Quantum Max Cut on a 3-regular graph with 8 vertices and 12 edges

On 8 qubits, hᵢⱼ = (1 − SWAPᵢⱼ)/2 projects on a singlet. Bound the top eigenvalue λ of Σ hᵢⱼ over the 12 edges 1–2, 1–5, 1–7, 2–3, 2–4, 3–4, 3–8, 4–5, 5–6, 6–7, 6–8, 7–8.

Bounds are rounded outwards (lower ones down, upper ones up). Percentages come from the printed bounds, and the share of λ that the matching achieves is rounded down.

Any state's score bounds λ from below. A maximum cut, {1,4,6,8} | {2,3,5,7}, misses 2–3, 6–8, and scores 10/2 as a product state. Singlets on the matching 1–7, 2–4, 3–8, 5–6 leave 1/4 on the other edges, and score 4 + 8/4 = 6.

From above, a star of d edges has Σh ≤ (d+1)/2, so the positive parts of 2⟨h⟩ − 1 form a fractional matching. Its dual, yᵢ + yⱼ ≥ 1 with y = 1/2 on every vertex, gives λ ≤ (12 + 4)/2 = 8.

Squares of Hermitian operators are nonnegative, and expand by h² = h and {hᵢⱼ, hᵢₖ} = (hᵢⱼ + hᵢₖ − hⱼₖ)/2. Images are under the 4 symmetries generated by (2 7)(3 8)(4 6) and (1 5)(2 4)(6 7).
  (7 − 4(h₁₂ + h₁₇) − 2h₁₅)² = 49 − 28(h₁₂ + h₁₇) − 16h₁₅ − 4(h₂₅ + h₅₇) − 8h₂₇, weight 8, 2 images
  (5 − 3(h₁₂ + h₂₄) − h₂₃)² = 25 − 15(h₁₂ + h₂₄) − 6h₂₃ − 1.5(h₁₃ + h₃₄) − 4.5h₁₄, weight 2, 4 images
  (4 − (h₂₃ + h₃₄) − 3h₃₈)² = 16 − 5(h₂₃ + h₃₄) − 12h₃₈ − 0.5h₂₄ − 1.5(h₂₈ + h₄₈), weight 10, 2 images
  (3 − 2(h₂₃ + h₂₄ + h₃₄))² = 9 − 6(h₂₃ + h₂₄ + h₃₄), weight 32, 2 images
The weighted sum is ≥ 0, with constant 2×8×49 + 4×2×25 + 2×10×16 + 2×32×9 = 1880. Dropping non-edges, each coefficient of −h should reach 257:
  1–2, 1–7, 4–5, 5–6: 8×28 + 2×15 = 254, short by 3 each
  1–5: 2×8×16 = 256, short by 1
  2–3, 3–4, 6–8, 7–8: 2×6 + 2×1.5 + 10×5 + 32×6 = 257
  2–4, 6–7: 2×2×15 + 10×0.5 + 32×6 = 257
  3–8: 2×10×12 = 240, short by 17
Since h ≤ 1, λ ≤ (1880 + 30)/257 < 7.4320.

Diagonalization certifies 6.98160 ≤ λ ≤ 6.98161. Measured from the lower end, the stars are 15% off and these squares 6.5%. At level k of a hierarchy, a semidefinite program finds the best sum of squares of degree-k polynomials in Paulis or swaps:
  Pauli level 1 (10 moments): λ ≤ 9.4953, 36% off
  swap level 1 (73 moments): λ ≤ 7.0811, 1.4% off
  Pauli level 2 (73 moments): λ ≤ 6.9923, 0.15% off
  swap level 1 plus products of two edges (187 moments, 0.2 s): λ ≤ 6.98161, <0.001% off

Uncertified ⟨h⟩ at swap level 1 (in brackets, the top eigenstate), for one edge of each symmetry class: 0.69 (0.67) on 1–2, 0.56 (0.61) on 1–5, 0.37 (0.32) on 2–3, 0.69 (0.74) on 2–4, 0.90 (0.95) on 3–8.

Total spin 4 scores 0. For each lower total spin S, the top eigenvalue, and its bound from swap level 1 with ⟨hS²⟩ = S(S+1)⟨h⟩ imposed:
  S = 3, irrep [7,1], dimension 8 − 1 = 7: x/2 ≈ 2.707, where x² − 8x + 14 = 0; bound 2.733
  S = 2, irrep [6,2], dimension 28 − 8 = 20: x/2 ≈ 4.859, where x³ − 20x² + 124x − 234 = 0; bound 5.015
  S = 1, irrep [5,3], dimension 56 − 28 = 28: 6.307; bound 6.476
  S = 0, irrep [4,4], dimension 70 − 56 = 14: 6.982; bound 7.066
Only S = 0 has a bound reaching λ.

By the printed squares alone, the matching achieves 6/7.4320 ≥ 80.7% of λ.